Heisenberg network of six spins with a staggered mode

With Pauli matrices X, Y, Z, and no cut-off on the quanta, whose energy is the unit,
H = h + a†a + gV(a + a†), g = 0.2,
h = 0.25(X₁ + X₂ + X₃ + X₄ + X₅ + X₆) + 0.5(X₁X₂ + Y₁Y₂ + Z₁Z₂ + X₁X₆ + Y₁Y₆ + Z₁Z₆ + X₂X₃ + Y₂Y₃ + Z₂Z₃ + X₂X₄ + Y₂Y₄ + Z₂Z₄ + X₂X₅ + Y₂Y₅ + Z₂Z₅ + X₂X₆ + Y₂Y₆ + Z₂Z₆ + X₃X₄ + Y₃Y₄ + Z₃Z₄ + X₄X₅ + Y₄Y₅ + Z₄Z₅),
V = Z₁ − Z₂ + Z₃ + Z₄ + Z₅ − Z₆.
Enclose the lowest energy E.

Bounds, which may include a small safety margin, are rounded outwards (lower ones down, upper ones up). Gaps come from the printed numbers.

h has the lowest level −5.000. With |A|² = A†A, dropping |a + gV|² leaves h − 0.04V² ≥ −5.351, where
V² = 6 − 2(Z₁Z₂ − Z₁Z₃ − Z₁Z₄ − Z₁Z₅ + Z₁Z₆ + Z₂Z₃ + Z₂Z₄ + Z₂Z₅ − Z₂Z₆ − Z₃Z₄ − Z₃Z₅ + Z₃Z₆ − Z₄Z₅ + Z₄Z₆ + Z₅Z₆).
The bound ignores the commutators
C = [h, V] = −0.5i(Y₁ − Y₂ + Y₃ + Y₄ + Y₅ − Y₆) + 2i(X₁Y₂ − Y₁X₂ + X₁Y₆ − Y₁X₆ − X₂Y₃ + Y₂X₃ − X₂Y₄ + Y₂X₄ − X₂Y₅ + Y₂X₅),
D = [V, C] = −X₁ − X₂ − X₃ − X₄ − X₅ − X₆ − 8(X₁X₂ + Y₁Y₂ + X₁X₆ + Y₁Y₆ + X₂X₃ + Y₂Y₃ + X₂X₄ + Y₂Y₄ + X₂X₅ + Y₂Y₅),
C†C = 41.5 + 4X₁ + 8X₂ + 2(X₃ + X₄ + X₅ + X₆) − 0.5(Y₁Y₂ + Y₁Y₆ + Y₂Y₃ + Y₂Y₄ + Y₂Y₅ + Y₃Y₆ + Y₄Y₆ + Y₅Y₆) − 8(Z₁Z₂ − X₁X₃ − X₁X₄ − X₁X₅ + Z₁Z₆ + Z₂Z₃ + Z₂Z₄ + Z₂Z₅ − X₂X₆ − X₃X₄ − X₃X₅ − X₄X₅) + 8.5(Y₁Y₃ + Y₁Y₄ + Y₁Y₅ + Y₂Y₆ + Y₃Y₄ + Y₃Y₅ + Y₄Y₅) − 2(X₁Y₂Y₃ + Y₁Y₂X₃ + X₁Y₂Y₄ + Y₁Y₂X₄ + X₁Y₂Y₅ + Y₁Y₂X₅ + Y₁X₂Y₆ + Y₁Y₂X₆ + X₁Y₃Y₆ − Y₁Y₃X₆ + X₁Y₄Y₆ − Y₁Y₄X₆ + X₁Y₅Y₆ − Y₁Y₅X₆ + Y₂X₃Y₄ + Y₂Y₃X₄ + Y₂X₃Y₅ + Y₂Y₃X₅ + X₂Y₃Y₆ − Y₂X₃Y₆ + Y₂X₄Y₅ + Y₂Y₄X₅ + X₂Y₄Y₆ − Y₂X₄Y₆ + X₂Y₅Y₆ − Y₂X₅Y₆) + 4(Y₁X₂Y₃ + Y₁X₂Y₄ + Y₁X₂Y₅ + X₁Y₂Y₆ + X₂Y₃Y₄ + X₂Y₃Y₅ + X₂Y₄Y₅) − 8(X₁X₂Y₃Y₆ − X₁Y₂X₃Y₆ − Y₁X₂Y₃X₆ + Y₁Y₂X₃X₆ + X₁X₂Y₄Y₆ − X₁Y₂X₄Y₆ − Y₁X₂Y₄X₆ + Y₁Y₂X₄X₆ + X₁X₂Y₅Y₆ − X₁Y₂X₅Y₆ − Y₁X₂Y₅X₆ + Y₁Y₂X₅X₆).

Eigenstates have ⟨[H, Va]⟩ = ⟨(C − V)a − gV²⟩ = 0. Adding cg times this and its adjoint turns the square into |a + g(1 − c)V − gcC|², and leaves h − g²[(1 + c²)V² − c(1 − c)D + c²C†C]. Its lowest level, a lower bound on E for any c, is at least −5.254 at c = 0.1, −5.230 at 0.15, −5.223 at 0.2, −5.231 at 0.25 and −5.256 at 0.3 (near the best of eleven values tried, 20 ms in all). For c = 0.2 the operator is
h − 0.0416V² + 0.0064D − 0.0016C†C.

The adiabatic bound works with the coordinate q = (a + a†)/2 instead. The zero-point energy of an oscillator of frequency κ gives a†a ≥ (1 − κ²)q² − (1 − κ)/2, and what is left can be minimized at each q. The lowest level of h + 0.4qV is concave in q, so it lies above its chords, and its slope is at most 2.4 in size. At q = 0, ±0.2, …, ±1.4 it is at least −5.001, −5.038, −5.14, −5.289, −5.471, −5.677, −5.902, −6.142. With κ = 0.55 the worst piece is −4.842 − 0.745q + 0.6975q² − 0.225, at q ≈ 0.534, so E ≥ −5.266. A finer and wider grid gives −5.263 at κ = 0.6, and a coherent state at q = 0 gives E ≤ −4.999.

Ritz gives −5.120 with 1 quantum, −5.1416 with 2 and −5.145621 with 4. From below, E ≥ x if every 64×64 pivot Fₙ = h + n − x − (n + 1)g²VFₙ₊₁⁻¹V is positive, where a completed square shows Fₙ ≥ n/2 for large n. With that and Ritz at 18 quanta, E is in [−5.1456732, −5.1456731] (0.1 s). Relative to the shift from h's level (≈ 0.146) the gaps are 141% (square), 53% (commutator) and 80% (adiabatic).

uncertified means | h | V² | D | C†C
lowest level at c = 0 | −4.97 | 9.48 | 32.33 | 39.38
at c = 0.2 | −4.97 | 9.47 | 32.04 | 39.12
Ritz state, with ⟨a†a⟩ ≈ 0.10 | −4.90 | 9.13 | 30.61 | 42.83

As g varies, with the lower bounds on the left:
g | square | commutator (c) | adiabatic (κ) | E | coherent state
0.05 | −5.021 | −5.013 (0.2) | −5.016 (0.97) | [−5.008, −5.007] | −4.999
0.1 | −5.082 | −5.051 (0.2) | −5.062 (0.88) | [−5.032, −5.031] | −4.999
0.15 | −5.190 | −5.119 (0.2) | −5.141 (0.75) | [−5.076, −5.075] | −4.999
0.2 | −5.351 | −5.223 (0.2) | −5.263 (0.6) | [−5.146, −5.145] | −4.999
0.3 | −5.865 | −5.591 (0.2) | −5.704 (0.25) | [−5.433, −5.432] | −5.269
0.4 | −7.518 | −7.405 (0.05) | −7.810 (0.05) | [−7.336, −7.335] | −7.321